Weighted cluster bounds for the Hubbard model with exchange on a two-dimensional net with triangles, 8-rings and four sites per cell at n = 7/8

Spin-½ electrons move on an infinite two-dimensional lattice with sites A, B, C and D in each cell. Each cell's bonds, with the far end's cell offset in brackets, are of five types:
  α: A–C
  β: A–D
  γ: B–D, B–D(1,1)
  δ: C–D
  ζ: A–B(1,0)
Coordination numbers are 3 for A and B, 2 for C, and 4 for D.

  H = Σ_bonds [−t T_ij + J S_i·S_j] + Σ_sites U d_i,

with T_ij = Σ_σ (c†_iσ c_jσ + h.c.), n_i = n_i↑ + n_i↓, d_i = n_i↑ n_i↓ and S_i the spin at i. Here t = 1, J = 1 and U = 6. There are n = 7/8 electrons per site, or 7/2 per cell, and e is the ground-state energy per site. How well do clusters of 2 to 8 sites bound e from below?

Bounds are rounded outwards (lower ones down, upper ones up), and levels are rounded down unless marked “about”. Unless stated otherwise, gaps and percentages come from the printed numbers.

Single bonds. Sharing each site's terms equally among its bonds writes H − μ Σ n_i, with μ = −2, as a sum of two-site operators h.
  α, 1 per cell (1 = A, 2 = C): h = −T_12 + S_1·S_2 + 2 d_1 + 3 d_2 + (2/3) n_1 + n_2. With N = 0 to 4 electrons the lowest levels are 0, 5/6 − (1/6)√37 ≥ −0.1805, −0.0664, 5 − (1/3)√13 ≥ 3.7981 and 25/3.
  β, 1 per cell (1 = A, 2 = D): h = −T_12 + S_1·S_2 + 2 d_1 + 1.5 d_2 + (2/3) n_1 + 0.5 n_2. The levels are 0, 7/12 − (1/12)√145 ≥ −0.4202, −0.7032, 3.5 − (1/3)√10 ≥ 2.4459 and 35/6.
  γ, 2 per cell (1 = B, 2 = D): the same h as β.
  δ, 1 per cell (1 = C, 2 = D): h = −T_12 + S_1·S_2 + 3 d_1 + 1.5 d_2 + n_1 + 0.5 n_2. The levels are 0, 0.75 − 0.25√17 ≥ −0.2808, −0.3315, 4.5 − √2 ≥ 3.0857 and 7.5.
  ζ, 1 per cell (1 = A, 2 = B): h = −T_12 + S_1·S_2 + 2(d_1 + d_2) + (2/3)(n_1 + n_2). The levels are 0, −1/3, 47/24 − 0.125√377 ≥ −0.4688, 3 and 20/3.
A cell has ⟨Σ n_i⟩ = 3.5, so e ≥ [−0.1805 − 0.7032 + 2 × (−0.7032) − 0.3315 − 0.4688 − 2 × 3.5]/4 = −2.5226.

Upper bounds come from trial states. Uncorrelated sites, filled at random so as to minimize just the on-site terms, have energy 0. A Hartree–Fock state in a doubled cell (local spins up to 0.46, a net spin of 0.05 per site, densities that differ by up to 0.42 on equivalent sites) gives e ≤ −0.8014. Separate strips holding 17/18 of the bonds, in matrix-product states of bond dimension 120, give e ≤ −1.0244. A gap is the distance from a lower bound to −1.0244, relative to the energy 1.0244 gained over the uncorrelated sites.

Anderson's clusters. Averaging a ground state over the lattice's symmetries keeps its energy and gives equivalent terms equal means. So if a cluster operator h has the same total coefficient, for each type of term, as one cell of H − μ Σ n_i, then 4e − 3.5μ = ⟨h⟩, which is at least the lowest level λ of h over all sectors of particle number and Sᶻ. Each bound has its own best μ, and a cluster's means refer to a mixture of the lowest states of h with the right density. Several clusters (I, II, …) may share h, and then their λ add. In equal sharing, each of them counts once for every symmetric copy that it has per cell. The table gives the lower bound on e when each total is shared equally, and when the shares are optimized. Sites are named by position, so B10 is site B of cell (1,0).
row | sites | shape | bonds | largest sector | equal weights | optimized | gap | seconds
(a) | A00 C00 D00; A00 B10 D10 | triangle; path | 1α 1β 1δ; 1γ 1ζ | 9 | −1.8734 | −1.6579 | 62% | 0.1
(b) | A00 C00 D00 B10; A00 B00 C00 D00 | triangle, one dangling site; triangle, one dangling site | 1α 1β 1δ 1ζ; 1α 1β 1γ 1δ | 36 | −1.7343 | −1.5426 | 51% | 0.2
(c) | A00 C00 D00 B10; A00 B10 D10 D21 | triangle, one dangling site; star | 1α 1β 1δ 1ζ; 2γ 1ζ | 36 | −1.5652 | −1.3664 | 33% | 0.2
(d) | A00 B00 C00 D00 B10 | triangle, two dangling sites | 1α 1β 1γ 1δ 1ζ | 100 | −1.5355 | −1.5200 | 48% | 0.1
(e) | B00 A11 B11 C11 D11 B21 | triangle, three dangling sites | 1α 1β 2γ 1δ 1ζ | 400 | −1.2574 | −1.2518 | 22% | 0.3
(f) | A00 C00 D00 A10 B10 C10 D10 | two triangles | 2α 2β 1γ 2δ 1ζ | 1225 | −1.5849 | −1.3868 | 35% | 2
(g) | A00 B10 A21 B21 C21 D21 B31 | triangle, four dangling sites | 1α 1β 2γ 1δ 2ζ | 1225 | −1.2990 | −1.2327 | 20% | 1
(h) | A00 A10 B10 C10 D10 A21 C21 D21 | two triangles, one dangling site | 2α 2β 2γ 2δ 1ζ | 4900 | −1.3115 | −1.2939 | 26% | 7
With equal weights (f), (g) and (h) each lose to some smaller cluster. Optimized, (e) with 6 sites beats every equal-weight row. At equal size, optimized (g) beats (f) despite having fewer bonds.

Number the sites as listed, from 1. Row (a) has bonds α 12, β 13, δ 23 in I and γ 23, ζ 12 in II. Its optimized weights, at μ = 1.94, round to
  h on I = −T_12 − T_13 − T_23 + S_1·S_2 + S_1·S_3 + S_2·S_3 + 5.09 d_1 + 6 d_2 + 3.09 d_3 − 1.83 n_1 − 1.94 n_2 − 2.01 n_3.
  h on II = −2 T_23 − T_12 + 2 S_2·S_3 + S_1·S_2 + 0.91 d_1 + 6 d_2 + 2.91 d_3 − 0.11 n_1 − 1.94 n_2 + 0.07 n_3.
With 0, 1, 2, … electrons the lowest levels are about 0.00, −3.93, −7.581, −7.580, −6.29, −2.14, 2.62 on I; 0.00, −3.40, −5.845, −5.840, −4.92, 0.14, 5.86 on II. The proved minima give e ≥ [−7.5808 − 5.8448 + 1.94 × 3.5]/4 = −1.6589. A separate certificate, not shown, has less rounded coefficients, and its own minima over all particle numbers give −1.6579.

Row (c) has bonds α 12, β 13, δ 23, ζ 14 in I and γ 23 24, ζ 12 in II. Its optimized weights, at μ = 2.01, round to
  h on I = −T_12 − T_13 − T_23 − 0.2 T_14 + S_1·S_2 + S_1·S_3 + S_2·S_3 − 0.14 S_1·S_4 + 5.29 d_1 + 0.53 d_4 + 6 d_2 + 4.19 d_3 − 2.02 n_1 − 0.21 n_4 − 2.01 n_2 − 2.03 n_3.
  h on II = −2(T_23 + T_24)/2 − 0.8 T_12 + 2(S_2·S_3 + S_2·S_4)/2 + 1.14 S_1·S_2 + 0.71 d_1 + 5.47 d_2 + 1.81(d_3 + d_4)/2 + 0.01 n_1 − 1.8 n_2 + 0.02(n_3 + n_4)/2.
The levels are about 0.00, −4.02, −7.71, −8.001, −8.002, −7.66, −5.50, −1.26, 3.47 on I; 0.00, −2.75, −4.500, −4.498, −4.501, −3.66, −2.77, 0.04, 4.45 on II. The proved minima give e ≥ [−8.0020 − 4.5015 + 2.01 × 3.5]/4 ≥ −1.3672. A separate certificate with less rounded coefficients gives −1.3664.

Row (e) has bonds α 24, β 25, γ 15 35, δ 45, ζ 26. Its optimized weights, at μ = 0.83, round to
  h = −T_24 − T_25 − 2(T_15 + T_35)/2 − T_45 − T_26 + S_2·S_4 + S_2·S_5 + 2(S_1·S_5 + S_3·S_5)/2 + S_4·S_5 + S_2·S_6 + 6 d_2 + 3.64(d_1 + d_3)/2 + 2.36 d_6 + 6 d_4 + 6 d_5 − 0.83 n_2 − 0.58(n_1 + n_3)/2 − 0.25 n_6 − 0.83 n_4 − 0.83 n_5.
The levels are about 0.00, −3.20, −6.06, −6.98, −7.84, −7.912, −7.912, −6.41, −4.18, −0.52, 4.49, 10.86, 17.36. The proved minimum gives e ≥ [−7.9124 + 0.83 × 3.5]/4 ≥ −1.2519. A separate certificate with less rounded coefficients gives −1.2518.

Row (g) has bonds α 35, β 36, γ 26 46, δ 56, ζ 12 37. In its certificate, at μ = 0.98, h is the sum over rows of the coefficient times the average of the operators.
operators | equal share | mean at equal shares (uncertified) | optimized coefficient, rounded
T_ij on γ bonds, total −2:
  T_26 | 1/2 | 0.72 | −1.15
  T_46 | 1/2 | 1.01 | −0.85
T_ij on ζ bonds, total −1:
  T_12 | 1/2 | 1.05 | −0.36
  T_37 | 1/2 | 0.69 | −0.64
d_i on A, total 6:
  d_1 | 1/2 | 0.03 | 1.03
  d_3 | 1/2 | 0.07 | 4.97
d_i on B, total 6:
  d_2 | 1/3 | 0.08 | 3.57
  d_4 | 1/3 | 0.07 | 1.47
  d_7 | 1/3 | 0.02 | 0.96
S_i·S_j on γ bonds, total 2:
  S_2·S_6 | 1/2 | −0.18 | 0.98
  S_4·S_6 | 1/2 | −0.32 | 1.02
S_i·S_j on ζ bonds, total 1:
  S_1·S_2 | 1/2 | −0.54 | −0.07
  S_3·S_7 | 1/2 | −0.18 | 1.07
n_i on A, total −0.98:
  n_1 | 1/2 | 0.95 | −0.17
  n_3 | 1/2 | 0.84 | −0.81
n_i on B, total −0.98:
  n_2 | 1/3 | 0.99 | −0.74
  n_4 | 1/3 | 0.97 | −0.25
  n_7 | 1/3 | 0.88 | 0.01
The terms that leave no choice add −T_35 − T_36 − T_56 + 6 d_5 + 6 d_6 + S_3·S_5 + S_3·S_6 + S_5·S_6 − 0.98 n_5 − 0.98 n_6.
The levels are about 0.00, −3.27, −6.20, −7.24, −8.01, −8.29, −8.361, −8.362, −7.44, −6.09, −4.50, −0.60, 3.86, 9.82, 16.16. The proved minimum gives e ≥ [−8.3623 + 0.98 × 3.5]/4 ≥ −1.2331. A separate certificate with less rounded coefficients gives −1.2327. Equal weights let ⟨S_3·S_7⟩ exceed ⟨S_1·S_2⟩ by 0.36, and the optimum brings both to about −0.34.

Reweighting (g) gains 0.0663, or 24% of its gap at equal weights. By the unrounded bounds of separate runs, reweighting only S_i·S_j gives 52% of that gain, only d_i gives 18%, only T_ij gives 17% and only n_i gives 9%. Reweighting all but S_i·S_j gives 85%, all but d_i gives 64%, all but T_ij gives 94% and all but n_i gives 83%.

The gap 0.2083 of (g) splits among the terms of H by the difference of their uncertified means:
term | coefficient per site | mean in the bound | in the best trial state | part of the gap
T_ij on α bonds | −0.25 | 0.8975 | 0.9132 | −0.0039
T_ij on β bonds | −0.25 | 0.4638 | 0.6058 | −0.0355
T_ij on γ bonds | −0.5 | 0.9105 | 0.5398 | 0.1854
T_ij on δ bonds | −0.25 | 0.6292 | 0.7281 | −0.0247
T_ij on ζ bonds | −0.25 | 0.9380 | 0.5928 | 0.0863
d_i on A | 1.5 | 0.0495 | 0.0423 | −0.0108
d_i on B | 1.5 | 0.0623 | 0.0470 | −0.0230
d_i on C | 1.5 | 0.0277 | 0.0321 | 0.0066
d_i on D | 1.5 | 0.0608 | 0.0478 | −0.0195
S_i·S_j on α bonds | 0.25 | −0.3211 | −0.3461 | −0.0063
S_i·S_j on β bonds | 0.25 | −0.0427 | −0.0779 | −0.0088
S_i·S_j on γ bonds | 0.5 | −0.2714 | −0.1882 | 0.0416
S_i·S_j on δ bonds | 0.25 | −0.1344 | −0.1729 | −0.0096
S_i·S_j on ζ bonds | 0.25 | −0.3424 | −0.2204 | 0.0305

Result: −1.2327 ≤ e ≤ −1.0244, a gap of 20%. The lower bound comes from the separate certificate for row (g). The best mean-field energy found, −0.8014, is too high by 0.2230 to 0.4313.